Casimir bounds for Fe₉ as a polyhedron of 4 triangles, 2 quadrilaterals and 2 pentagons

Sites 1, 3, 5, 6, 7, 9 are Fe²⁺ (s = 2); sites 2, 4, 8 are Fe³⁺ (s = 5/2). H = Σ J Sᵢ·Sⱼ over 15 bonds (model values, cm⁻¹):
J = 50 on 4–8
J = 6 on 1–2, 2–3, 2–6, 4–5, 4–9, 7–8, 8–9
J = 4 on 1–3, 5–6, 5–9, 6–7, 7–9
J = −4 on 1–8, 3–4
Bound E₀, the lowest of its 3,375,000 energies, by splitting H into solvable pieces.

Bounds are rounded outwards (lower ones down, upper ones up). Gaps, the slack and its shares come from the printed numbers.

If H is a sum of pieces, E₀ is at least the sum of their lowest eigenvalues. S(A) sums the spins on the sites A, so S(A)² = Σ s(s+1) + 2Σ Sᵢ·Sⱼ. Two such spins of sizes a and b, coupled to c (written a ⊗ b → c), have S(A)·S(B) = [c(c+1) − a(a+1) − b(b+1)]/2. Images are under (1 3)(4 8)(5 7).

Minimizing each bond, E₀ ≥ −7×6×2×(5/2 + 1) − 5×4×2×(2 + 1) − 2×4×2×(5/2) − 50×(5/2)×(5/2 + 1) = −891.5. That would need S₉·S(4,5,7,8) = −2×7 − 2×6 = −26, below its minimum −20.

A star is a site with some of its neighbours. A linear program shares the couplings among stars:
  4 S₂·S(1,3,6) ≥ −4×(5/2)×(6 + 1) = −70
  6 S₄·S(5,8,9) ≥ −6×(5/2)×(13/2 + 1) = −112.5; likewise S₈·S(4,7,9)
  2 S₆·S(2,5,7) ≥ −2×2×(13/2 + 1) = −30
  2 S₁·S(2,3) ≥ −2×2×(9/2 + 1) = −22; likewise S₃·S(1,2)
  2 S₆·S(5,7) ≥ −2×2×(4 + 1) = −20
  4 S₉·S(5,7) ≥ −4×2×(4 + 1) = −40
  −4 S₁·S₈ ≥ −4×2×(5/2) = −20; likewise S₃·S₄
  38 S₄·S₈ ≥ −38×(5/2)×(5/2 + 1) = −332.5
Pairs in several pieces get their full J: 4 + 2 = 6 on 1–2, 2–6; 2×2 = 4 on 1–3, 5–6; 38 + 2×6 = 50 on 4–8 (and pairs equivalent by symmetry). So E₀ ≥ −70 − 2×112.5 − 30 − 2×22 − 20 − 40 − 2×20 − 332.5 = −801.5. No weights do better: ⟨Sᵢ·Sⱼ⟩ = −6.25 on 1–2, 2–3; −4.75 on 1–3; 5 on 1–8, 3–4; −5 on 2–6, 4–5, 4–9, 5–6, 5–9, 6–7, 7–8, 7–9, 8–9; −8.75 on 4–8 obeys all such inequalities at this energy. But it makes S(1,2,3)² = 20.75 + 2×(−2×6.25 − 4.75) = −13.75, below its minimum 0.75.

Adding triangles:
  2 S₂·S(1,3,6) ≥ −2×(5/2)×(6 + 1) = −35
  4 S₆·S(2,5,7) ≥ −4×2×(13/2 + 1) = −60
  2 S(1,2,3)² ≥ 2×(1/2)×(3/2) = 1.5
  2 S₄·S(5,8) ≥ −2×(5/2)×(9/2 + 1) = −27.5; likewise S₈·S(4,7)
  2 S(4,5,9)² ≥ 2×(1/2)×(3/2) = 1.5; likewise S(7,8,9)²
  S(4,8,9)² ≥ 0
  −4 S₁·S₈ ≥ −4×2×(5/2) = −20; likewise S₃·S₄
  44 S₄·S₈ ≥ −44×(5/2)×(5/2 + 1) = −385
Pairs in several pieces get their full J: 4 + 2 = 6 on 1–2, 2–6, 4–5, 4–9; 44 + 3×2 = 50 on 4–8 (and pairs equivalent by symmetry). Subtract the squares' s(s+1) terms, 8×8.75 + 13×6 = 148. So E₀ ≥ −35 − 60 + 1.5 − 2×27.5 + 2×1.5 − 2×20 − 385 − 148 = −718.5. Bicliques such as S(1,4)·S(3,8) gain nothing.

S(A)², S(B)² and S(A)·S(B) commute, so mixed pieces are solvable too, bonded or not:
  6 S₄·S(5,8,9) + 1.7 S(5,8,9)² is least at 5/2 ⊗ 7/2 → 1: 6×(−11.25) + 1.7×15.75 = −40.725 [2 images]
  4 S₆·S(2,5,7) ≥ −4×2×(13/2 + 1) = −60
  2 S(1,2,3)² ≥ 2×(1/2)×(3/2) = 1.5
  −3.4 S₄·S(3,7) ≥ −3.4×(5/2)×4 = −34; likewise S₈·S(1,5)
  −3.4 S₉·S(4,8) + 19 S(4,8)² is least at 2 ⊗ 0 → 2: −3.4×0 + 19×0 = 0
  2 S₁·S₂ ≥ −2×2×(5/2 + 1) = −14; likewise S₂·S₃
  −0.6 S₁·S₈ ≥ −0.6×2×(5/2) = −3; likewise S₃·S₄
  2 S₂·S₆ ≥ −2×2×(5/2 + 1) = −14
  0.6 S₅·S₉ ≥ −0.6×2×(2 + 1) = −3.6; likewise S₇·S₉
Pairs in several pieces get their full J: 4 + 2 = 6 on 1–2, 2–6; −0.6 − 3.4 = −4 on 1–8; 3.4 − 3.4 = 0 on 4–7; 38 + 2×6 = 50 on 4–8; 6 + 3.4 − 3.4 = 6 on 4–9; 3.4 + 0.6 = 4 on 5–9 (and pairs equivalent by symmetry). Subtract the squares' s(s+1) terms, 43.4×8.75 + 10.8×6 = 444.55. So E₀ ≥ −2×40.725 − 60 + 1.5 − 2×34 − 2×14 − 2×3 − 14 − 2×3.6 − 444.55 = −707.7.

Any state's mean energy bounds E₀ from above. A collinear state with 2, 3, 4, 5, 7 down frustrates 2–3, 4–5, 8–9 and gives −312.5 − 4×30 − 2×20 − 5×16 + 3×30 = −462.5. In a coupled state Sᵢ acts as gᵢS(A) (projection theorem), with g = 1 at first. Joining A to B adds the energy K times the product S(A)·S(B), where K = Σ J gᵢgⱼ over the bonds between them:
  Align S(5,7) to 4: g = 1/2.
  S₄ with S₈, 5/2 ⊗ 5/2 → 0: product (0 − 8.75 − 8.75)/2 = −8.75, K = 50, energy −437.5.
  S₁ with S₃, 2 ⊗ 2 → 3: product (12 − 6 − 6)/2 = 0, K = 4, energy 0; g scales by 1/2 and 1/2.
  S(1,3) with S₆, 3 ⊗ 2 → 5: product (30 − 12 − 6)/2 = 6, K = 0, energy 0; g scales by (12 + 6)/30 = 3/5 and 2/5.
  S(1,3,6) with S₂, 5 ⊗ 5/2 → 5/2: product (8.75 − 30 − 8.75)/2 = −15, K = 2×6×(3/10) + 6×(2/5) = 6, energy −90; g scales by (30 − 15)/8.75 = 12/7 and −5/7.
  S(1,2,3,6) with S₉, 5/2 ⊗ 2 → 9/2: product (24.75 − 8.75 − 6)/2 = 5, K = 0, energy 0; g scales by (8.75 + 5)/24.75 = 5/9 and 4/9.
  S(1,2,3,6,9) with S(5,7), 9/2 ⊗ 4 → 1/2: product (0.75 − 24.75 − 20)/2 = −22, K = 2×4×(8/21)×(1/2) + 2×4×(4/9)×(1/2) = 208/63, energy −4576/63.
So E₀ ≤ −437.5 − 90 − 4576/63 < −600.13, with S = 1/2 carried by S(1,2,3,5,6,7,9).

method | certified E₀ | relative gap to −623.65
15 bonds | ≥ −891.50 | 43%
+ 57 stars | ≥ −801.50 | 29%
+ 4 triangles | ≥ −718.50 | 15%
+ 4 bicliques | ≥ −718.50 | 15%
14 pieces as above | ≥ −707.70 | 13%
best mixed pieces found (0.4 s) | ≥ −667.33 | 7.0%
SDP, ⟨O†O⟩ ≥ 0 for O linear in the spins (21 moments, <0.1 s) | ≥ −716.27 | 15%
SDP, O quadratic (372 moments, 0.1 s) | ≥ −629.08 | 0.87%
collinear | ≤ −462.50 | 26%
coupled | ≤ −600.13 | 3.8%
matrix-product state (80 multiplets kept, S = 1/2, 1 s) | ≤ −623.65 | 0

Uncertified ⟨Sᵢ·Sⱼ⟩, averaged over images, in the matrix-product state (coupled state in brackets): −3.87 (−4.50) on 1–2, −1.49 (0.00) on 1–3, 2.90 (0.00) on 1–8, −5.72 (−6.00) on 2–6, −2.24 (0.00) on 4–5, −8.42 (−8.75) on 4–8, −0.02 (0.00) on 4–9, −3.92 (−4.19) on 5–6, −4.33 (−4.89) on 5–9. The last split's slack, −623.65 + 707.7 = 84.05, divides among its pieces by how far their means in that state (from unrounded correlations) exceed their minima:
piece | mean | minimum | share with images
−3.4 S₄·S(3,7) | −16.9 | −34 | 41%
−3.4 S₉·S(4,8) + 19 S(4,8)² | 12.8 | 0 | 15%
2 S₁·S₂ | −7.7 | −14 | 15%
6 S₄·S(5,8,9) + 1.7 S(5,8,9)² | −36.5 | −40.725 | 10%
4 S₆·S(2,5,7) | −54.2 | −60 | 7%
2 S(1,2,3)² | 4.6 | 1.5 | 4%
−0.6 S₁·S₈ | −1.7 | −3 | 3%
2 S₂·S₆ | −11.4 | −14 | 3%
0.6 S₅·S₉ | −2.6 | −3.6 | 2%